Frustrating spins 1/2 and 1 on an elongated pentagonal pyramid

Sites 1…10 have spin s = 1/2; site 11 has spin s = 1. H = Σ J Sᵢ·Sⱼ over 20 bonds:
J = 2 on 1–6, 2–7, 3–8, 4–9, 5–10
J = 1 on 1–11, 2–11, 3–11, 4–11, 5–11
J = x on 1–2, 1–5, 2–3, 3–4, 4–5, 6–7, 6–10, 7–8, 8–9, 9–10
As x rises from 0, bound the first point x* at which the ground state's total spin changes.

Bounds are rounded outwards (lower ones down, upper ones up), and the intercepts and slopes of the states' lines are rounded up.

Write H = A + xB. For x ≤ 0, Lieb–Mattis applies to the sublattices {1…5} and {6…11}, of spins 5×1/2 = 5/2 and 5×1/2 + 1 = 7/2, so S = 1. Let E be the lowest energy with S = 1, and F that of the other 6 sectors. Certified diagonalization (<0.1 s) gives, at x = 0:
S | multiplets | energy ≥ | slope ⟨B⟩ ≤
0 | 90 | −7.493 | −0.375
1 | 207 | −8.753 | 0.882
2 | 200 | −6.668 | 1.761
3 | 119 | −4.450 | 2.267
4 | 45 | −2.052 | 2.470
The 2 sectors left out have energy ≥ 0.999.

Split B into solvable pieces, with S(…) summing spins:
  0.5 S₁·S(2,5) ≥ −0.5×(1/2)×(1 + 1) = −0.5; likewise S₂·S(1,3), S₃·S(2,4), S₄·S(3,5) and S₅·S(1,4)
  0.5 S₆·S(7,10) ≥ −0.5×(1/2)×(1 + 1) = −0.5; likewise S₇·S(6,8), S₈·S(7,9), S₉·S(8,10) and S₁₀·S(6,9)
Pairs in several pieces get their full J: 2×0.5 = 1 on 1–2, 6–7 (and pairs equivalent by symmetry). So B ≥ −5×0.5 − 5×0.5 = −5. By Weyl, F ≥ −7.493 − 5x while E's state at x = 0 gives E ≤ −8.752 + 0.882x, so x* ≥ 1.259/5.882 ≥ 0.214.

E and F are concave, so they lie above their chords and below their states' lines ⟨A⟩ + x⟨B⟩. The spin holds while one of E's lines is under F's chords, and has changed once one of F's lines is under E's chords.
x = 2: E ≥ −11.53 with line −5.508 − 3.01x, and F ≥ −10.81 (S = 0) with line −5.365 − 2.721x.
  −8.752 + 0.882x minus F's chord is −1.259 at 0 and 3.822 at 2, so x* ≥ 2×1.259/5.081 ≥ 0.49.
x = 1: E ≥ −9.068 with line −7.441 − 1.626x, and F ≥ −8.524 (S = 0) with line −6.789 − 1.733x.
  [0, 1] is safe: at worst, where two of E's lines meet at 1.311/2.508, −8.290 < −8.032.
  [1, 2] is safe: at worst, where two of E's lines meet at 1.933/1.384, −9.711 < −9.431.

So S = 1 for every x up to 2, and x* is larger, if it exists. Classical spins start to cant near 0.211. Further diagonalization finds a ground state with S = 1 at x = 3, 5 and 10.